Weighted clusters for the spin-1/2 XY model on the square-octagon lattice with centred squares, J = (0.5, 0.5, 1), Δ = 0

Spins 1/2 sit on the infinite square-octagon lattice with centred squares. Its 2D cell has five sites (A1 to A4, B), and A3(0,−1) is A3 shifted by (0,−1) cells. Each cell's ten bonds form three symmetry classes:
class 1, J₁ = 0.5: A1–A2, A1–A4, A2–A3, A3–A4 (making squares)
class 2, J₂ = 0.5: A1–A3(0,−1), A2–A4(1,0) (making dimers)
class 3, J₃ = 1: A1–B, A2–B, A3–B, A4–B (spokes, making four-arm stars)
H = Σ J (SˣᵢSˣⱼ + SʸᵢSʸⱼ + Δ SᶻᵢSᶻⱼ) counts each bond once, with Δ = 0 and ħ = 1. Bound the ground-state energy per site, e.

Bounds are rounded outwards (lower ones down, upper ones up). Unless stated otherwise, gaps and percentages come from the printed numbers.

Let t₁, t₂, t₃ be the means of ⟨SˣSˣ + SʸSʸ⟩ over each class and z₁, z₂, z₃ those of ⟨SᶻSᶻ⟩ over each class. Then e = 0.4 t₁ + 0.2 t₂ + 0.8 t₃. One bond splits by its total Sᶻ, with levels −0.25, 0.25, 0 in classes 1 and 2; −0.5, 0.5, 0 in class 3. Term by term, e ≥ −(6/5) × 0.25 − (4/5) × 0.5 = −0.7000.

Any state bounds e from above. These repeat a unit along the given cell vectors, perhaps with commuting or disjoint gates on top, so that interval arithmetic can evaluate them on the infinite lattice.
optimized unit | repeated by | e ≤
ten unentangled spins | (1,1) (1,−1) | −0.2 + 10⁻⁶
ten spins with 20 commuting gates exp(−iθSᶻSᶻ), one a bond, in local axes | (1,1) (1,−1) | −0.2214
one 10-site cluster | (1,1) (1,−1) | −0.2236
one 10-site cluster joined by two 4-site and one 2-site gate | (1,1) (1,−1) | −0.2292

For Anderson's cluster bound, spread one cell's total couplings, 2 for t₁, 1 for t₂, 4 for t₃, 0 for z₁, 0 for z₂ and 0 for z₃, over the matching terms in a cluster, to make an operator W. Averaged over its symmetry copies, ⟨W⟩ = 5e in the ground state, so e ≥ λ/5 for its lowest eigenvalue λ. The weights can be tuned, and other terms added with weights that cancel over equivalent places, since neither changes that average. These are six of 50 clusters tried with tuned weights, each the best trade-off of bound and simplicity in its size range, except V, picked as a weaker contrast:
I, A1 with its four neighbours and one further site: A1, B, A3(0,−1), A3, A2, A4
II, A1 with its four neighbours and three further sites: A1, B, A3(0,−1), A3, A2, A4, A2(−1,0), A4(1,0)
III, B with its four neighbours and four further sites: B, A1, A2, A3, A4, A1(0,1), A2(−1,0), A3(0,−1), A4(1,0)
IV, A1 with its four neighbours and seven further sites: A1, B, A3(0,−1), A3, B(0,−1), A2, A4, A1(0,1), A2(0,−1), A4(0,−1), A2(−1,0), A4(1,0)
V, a class-1 square with four of its five neighbours and four further sites: A1, A2, A3, A4, A1(0,1), A2(−1,0), A3(0,−1), A4(1,0), B(1,0), B(−1,0), B(0,1), B(0,−1)
VI, a class-2 bond with its six neighbours and six further sites: A1, A3(0,−1), B, B(0,−1), A3, A1(0,−1), A2, A4, A2(0,−1), A4(0,−1), A2(−1,0), A4(1,0), A2(−1,−1), A4(1,−1)

The table has certified lower bounds on e, with the number of free weights in brackets. The gap is from a row's best bound to the best trial state's energy, relative to that energy's magnitude, 0.2292.
cluster | sites | bonds by class | equal weights | tuned weights | added pair terms | added four-site terms | gap | seconds
I | 6 | 4+1+4 | −0.2781 | −0.2556 (6) | −0.2535 (8) | −0.2511 (27) | 9.6% | 0.3
II | 8 | 4+3+4 | −0.2550 | −0.2483 (8) | −0.2465 (18) | not run | 7.5% | 0.5
III | 9 | 4+4+4 | −0.2462 | none free | none free | none free | 7.4% | 0.2
IV | 12 | 6+4+7 | −0.2723 | −0.2440 (16) | −0.2428 (44) | not run | 5.9% | 5
V | 12 | 4+4+4 | −0.5493 | none free | none free | not run | 140% | 0.3
VI | 14 | 8+5+8 | −0.2539 | −0.2432 (8) | −0.2421 (20) | not run | 5.6% | 7
On VI, tuned weights close 43% of the gap from −0.2539 and added pair terms 4.5%. The 9 sites of III beat the 12 of V by 0.3031.

Number the sites of VI from 1 to 14. Each row's terms share its weight evenly.
for | terms | equal weight | mean in a ground state of that W | tuned weight
t₁ | 1–7, 1–8, 2–9, 2–10 | 1 | −0.117 | 1.42
t₁ | 5–7, 5–8, 6–9, 6–10 | 1 | −0.041 | 0.58
t₂ | 1–2 | 0.2 | −0.254 | 0.62
t₂ | 7–12, 8–11, 9–14, 10–13 | 0.8 | −0.437 | 0.38
t₃ | 1–3, 2–4 | 1 | −0.239 | 1.41
t₃ | 3–5, 4–6 | 1 | −0.360 | 0.64
t₃ | 3–7, 3–8, 4–9, 4–10 | 2 | −0.056 | 1.95
z₁ | 1–7, 1–8, 2–9, 2–10 | 0 | −0.031 | 0.11
z₁ | 5–7, 5–8, 6–9, 6–10 | 0 | −0.015 | −0.11
z₂ | 1–2 | 0 | −0.062 | 0
z₂ | 7–12, 8–11, 9–14, 10–13 | 0 | −0.195 | 0
z₃ | 1–3, 2–4 | 0 | −0.093 | 0.16
z₃ | 3–5, 4–6 | 0 | −0.160 | −0.13
z₃ | 3–7, 3–8, 4–9, 4–10 | 0 | −0.018 | −0.03
Equal weights let t₃ be −0.360 on 3–5 but −0.056 on the equivalent 3–7. Tuning gives these two terms the weights 0.32 and 0.49, and both means become −0.181 in a mixture of the tuned W's lowest states. For total Sᶻ = 0, 1, 2, 3, 4, W's lowest levels are −1.2159, −1.2082, −1.1973, −1.1537, −1.0929, and no other sector goes below the least of them. With these rounded weights, interval Cholesky factorization proves W ≥ −1.2160, so e ≥ −0.2432.

That optimum still tells apart operators that the lattice makes equivalent. Added terms equalize the sets (a), (b) and (c) in turn, each the best of up to four tried, using four of the twelve further free weights.
set | added terms | mean just before its turn | weight
(a) | Sᶻ₁Sᶻ₉, Sᶻ₁Sᶻ₁₀, Sᶻ₂Sᶻ₈, Sᶻ₂Sᶻ₇ | −0.009 | 0.049
(a) | Sᶻ₁Sᶻ₁₁, Sᶻ₁Sᶻ₁₂, Sᶻ₂Sᶻ₁₄, Sᶻ₂Sᶻ₁₃ | −0.009 | 0.082
(a) | Sᶻ₅Sᶻ₁₂, Sᶻ₆Sᶻ₁₃, Sᶻ₆Sᶻ₁₄, Sᶻ₅Sᶻ₁₁ | −0.050 | −0.131
(b) | Sᶻ₇Sᶻ₉, Sᶻ₈Sᶻ₁₀ | −0.011 | 0.039
(b) | Sᶻ₁₁Sᶻ₁₃, Sᶻ₁₂Sᶻ₁₄ | −0.050 | −0.039
(c) | SˣSˣ + SʸSʸ on 7–9, 8–10 | −0.122 | 0.028
(c) | SˣSˣ + SʸSʸ on 11–13, 12–14 | −0.160 | −0.028
The 14 earlier weights are now 1.34, 0.66, 0.576, 0.424, 1.334, 0.701, 1.965, 0.202, −0.202, 0.015, −0.015, 0.159, −0.135, −0.024. With this rounding, W ≥ −1.2112, so e ≥ −0.2423, a gain of 0.0009. With unrounded weights, the three steps bring 58%, 26% and 16% of the gain. The table's −0.2421 comes from a separate certificate, with all 20 free weights tuned to seven decimals.

The best lower bound is the table's entry for VI with added pair terms, whose certificate isn't printed. So −0.2421 ≤ e ≤ −0.2292, which is 0.0292 to 0.0421 below the unentangled state's −0.2. Diagonalizing 10 sites with periods (1,1) (1,−1) gives an uncertified −0.2461, which the lower bound rules out for the infinite lattice.
uncertified mean | optimum of cluster VI | best trial state | difference × coefficient in e
t₁ | −0.0757 | −0.0953 | −0.0078
t₂ | −0.3459 | −0.2812 | 0.0129
t₃ | −0.1783 | −0.1686 | 0.0078
z₁ | −0.0216 | −0.0261 | 0.0000
z₂ | −0.1261 | −0.0718 | 0.0000
z₃ | −0.0690 | −0.0640 | 0.0000
The last column adds up to 0.0129, which is cluster VI's gap.

Retuning cluster IV, without added terms, at other values of Δ gives these bounds, beside some of its uncertified means:
Δ | e ≥ | z₁ | z₂ | z₃
−0.6 | −0.2103 | 0.14 | 0.12 | 0.19
−0.4 | −0.2127 | −0.01 | −0.12 | −0.04
−0.2 | −0.2269 | −0.01 | −0.13 | −0.06
0.2 | −0.2629 | −0.03 | −0.13 | −0.08
0.4 | −0.2832 | −0.03 | −0.14 | −0.08
0.8 | −0.3268 | −0.04 | −0.15 | −0.09
Used as a trial state at another Δ, the original ground state has energy e + (0.4 z₁ + 0.2 z₂ + 0.8 z₃)(Δ), which can't be below that row's bound. Since e ≤ −0.2292, Δ = 0.8 gives 0.4 z₁ + 0.2 z₂ + 0.8 z₃ ≥ (−0.3268 + 0.2292)/0.8 ≥ −0.122 and Δ = −0.4 gives 0.4 z₁ + 0.2 z₂ + 0.8 z₃ ≤ (−0.2127 + 0.2292)/(−0.4) ≤ −0.041.